An infinite two-leg ladder of As, with a cell of 4.7 bohr and model ions

The chain runs along x with period a = 4.7 bohr, and each cell holds As at ±(0, 2.35, 0), given as (x/a, y, z) with y and z in bohr. The atoms are clamped model ions, with Z = 5, r_c = 0.9 for As. They repel as point charges, and attract an electron by −Z[erf(2r/r_c + 2) + erf(2r/r_c − 2)]/2r. Electrons, N = 10 per cell, move in all of three-dimensional space with kinetic energy p²/2 and repulsion 1/r (atomic units). Bound the ground-state energy per cell, e, in the limit of long periodic supercells. Then do the same for a second geometry (linear chain), with N = 5. That chain runs along x with period a = 4.5 bohr, and each cell holds As at (0, 0, 0), given as (x/a, y, z) with y and z in bohr.

Bounds are rounded outwards (lower ones down, upper ones up). Gaps, percentages and bounds on energy differences come from the printed numbers.

From below. Replace the repulsion by erf(r/s)/r with s = 1.7, which is smaller and has a positive Fourier transform. Its energy then lies above its tangent at any reference charge (Onsager). Neutralize each ion by Gaussian clouds ∝ exp(−r²/w²), with the charges 5 (w = 1.9). The electrons become independent, and a cloud of charge q adds q erf(r/√(w² + s²))/r to its ion's potential, which makes it short-ranged:

r | 0.5 | 1 | 2 | 3 | 5
As | 1.1 | −1.0 | −0.67 | −0.16 | −0.0055

The constants per cell are −N/(s√π) = −3.319 for the electrons' self-energy, −8.872 for the clouds', and 0.607 from the leftover repulsions Σqq′ erfc(d/√(w² + w′² + s²))/d between sites at distance d. They come from these pairs, at unrounded d:

pair | d | number per cell | energy
As–As | 4.700 | 3 | 0.584
As–As | 6.647 | 2 | 0.023
others | – | – | 0.0002

Neumann walls can only lower the levels, so cut space at a centred tube of cross-section 15 × 10. Outside it the potential exceeds −0.012, so nothing there lies below the Fermi level, −0.104. Each screened ion's potential is negative from the walls on, so adding its mirror images lowers the potential inside and makes it periodic. Those bands are certified with 1880 cosine and plane waves, where a Schur complement for the others costs 0.0037, and on 26 k-points, where concavity in k costs 0.0033. With both allowances they sum to at least −3.204, and the occupied ones, with all but the farthest waves' part of that complement, are:

band | parity | near k = 0 | sampled range | electrons | energy
1 | even in y, even in z | −0.629 | −0.629 to −0.471 | 2 | −1.130
2 | odd in y, even in z | −0.538 | −0.538 to −0.366 | 2 | −0.941
3 | even in y, even in z | −0.251 | −0.333 to −0.199 | 2 | −0.498
4 | odd in y, even in z | −0.064 | −0.264 to −0.029 | 0.77 | −0.157
5 | even in y, odd in z | −0.203 | −0.203 to −0.057 | 1.38 | −0.237
6 | even in y, even in z | 0.027 | −0.161 to 0.034 | 1.08 | −0.145
7 | odd in y, odd in z | −0.128 | −0.128 to 0.016 | 0.77 | −0.091
The energies total −3.199. Concavity, the farthest waves and rounding take off another 0.005.

From above. Take Bloch orbitals that vanish on the walls (1628 waves, periodic parts frozen around each of 9 k-points). Confining the electric field to the tube can only raise its energy (Thomson), which bounds the electrostatics by an Ewald sum over mirror images, whose cores only repel. The freezing damps exchange at separation r by no more than a factor 1 − (r/23)², and what lies beyond is negative and dropped.

trial state | kinetic | ions and Hartree ≤ | exchange ≤ | e ≤ | time
unpolarized | 4.209 | −13.657 | −2.656 | −12.10 | 3 s

The lower bound depends on the clouds as follows, each with its own s. The sums list the three constants in the order above, and gaps are relative to the trial state's exchange energy.

clouds | s | constants + bands | e ≥ | gap to −12.10, over 2.656 | time
points (w = 0) | 2.5 | −2.257 − 11.284 + 0.126 − 2.903 | −16.32 | 159% | 2 s
5 (w = 1.9) | 1.7 | −3.319 − 8.872 + 0.607 − 3.204 | −14.79 | 101% | 2 s

At fixed clouds, s trades two losses, measured here in the best trial state: the dropped repulsion erfc(r/s)/r, mirror images included, and the energy of the density's fluctuations about its mean.

s | dropped repulsion | fluctuations | constants + bands | e ≥
0.77 | 0.241 | 4.88 | −7.327 − 10.092 + 0.284 − 0.770 | −17.91
1.2 | 0.600 | 2.48 | −4.702 − 9.586 + 0.392 − 1.502 | −15.40
1.7 | 1.22 | 1.36 | −3.319 − 8.872 + 0.607 − 3.204 | −14.79
2.1 | 1.86 | 0.923 | −2.687 − 8.272 + 0.863 − 4.966 | −15.07
2.5 | 2.60 | 0.662 | −2.257 − 7.686 + 1.199 − 6.930 | −15.68

The walls can also be moved in. The spreads are the electrons' uncertified rms y and z.

tube | potential outside ≥ | e ≥ (Neumann) | spread | e ≤ (Dirichlet) | spread
11 × 6 | −0.35 | −15.86 | some at the floor | −11.39 | 2.60, 1.11
13 × 8 | −0.071 | −14.86 | 2.68, 1.41 | −11.98 | 2.68, 1.28
15 × 10 | −0.012 | −14.79 | 2.65, 1.38 | −12.10 | 2.72, 1.36

So −14.79 ≤ e ≤ −12.10, a gap of 0.269 per electron. Per cell it is 101% of the trial exchange energy and 22% of the upper bound's size. Narrowing the tube to 11 × 6 costs 1.07 below and 0.71 above, and there the proved floor outside, which is not sharp, limits the Fermi level. At s = 1.7 the two losses make up 45.4% and 50.6% of the gap, and the band sum's allowances 0.3%, which leaves 3.7% for the rest.

The second chain. With s = 1.7 and the clouds 5 (w = 1.9), the pair terms include 0.252 from 1 As–As at 4.500. In a tube of 10 × 10, the floor outside is −0.0061 and the bands fill to −0.0989:

band | parity | near k = 0 | sampled range | electrons | energy
1 | even in y, even in z | −0.583 | −0.583 to −0.373 | 2 | −1.011
2 | even in y, even in z | 0.017 | −0.313 to 0.040 | 0.82 | −0.184
3 | even in y, odd in z | −0.168 | −0.168 to 0.006 | 1.09 | −0.159
4 | odd in y, even in z | −0.168 | −0.168 to 0.006 | 1.09 | −0.159
The energies total −1.513. Concavity, the farthest waves and rounding take off another 0.003.

trial state | kinetic | ions and Hartree ≤ | exchange ≤ | e ≤ | time
unpolarized | 2.074 | −6.801 | −1.290 | −6.01 | 1 s

clouds | s | constants + bands | e ≥ | gap to −6.01, over 1.290 | time
points (w = 0) | 2.6 | −1.085 − 5.425 + 0.080 − 1.657 | −8.09 | 161% | 1 s
5 (w = 1.9) | 1.7 | −1.659 − 4.436 + 0.252 − 1.516 | −7.36 | 105% | 1 s

s | dropped repulsion | fluctuations | constants + bands | e ≥
0.77 | 0.115 | 2.47 | −3.664 − 5.046 + 0.127 − 0.374 | −8.96
1.2 | 0.283 | 1.27 | −2.351 − 4.793 + 0.170 − 0.729 | −7.71
1.7 | 0.567 | 0.703 | −1.659 − 4.436 + 0.252 − 1.516 | −7.36
2.1 | 0.848 | 0.480 | −1.343 − 4.136 + 0.345 − 2.313 | −7.45
2.5 | 1.16 | 0.347 | −1.128 − 3.843 + 0.462 − 3.177 | −7.69

tube | potential outside ≥ | e ≥ (Neumann) | spread | e ≤ (Dirichlet) | spread
6 × 6 | −0.18 | −7.76 | 1.40, 1.40 | −5.47 | 1.12, 1.11
8 × 8 | −0.037 | −7.42 | 1.43, 1.43 | −5.92 | 1.30, 1.29
10 × 10 | −0.0061 | −7.36 | 1.43, 1.43 | −6.01 | 1.36, 1.38

So −7.36 ≤ e ≤ −6.01, a gap of 0.270 per electron. Per atom (2 in the first cell and 1 in the second), the second energy minus the first lies between −1.31 and 1.39, though the upper bounds alone differ by 0.04.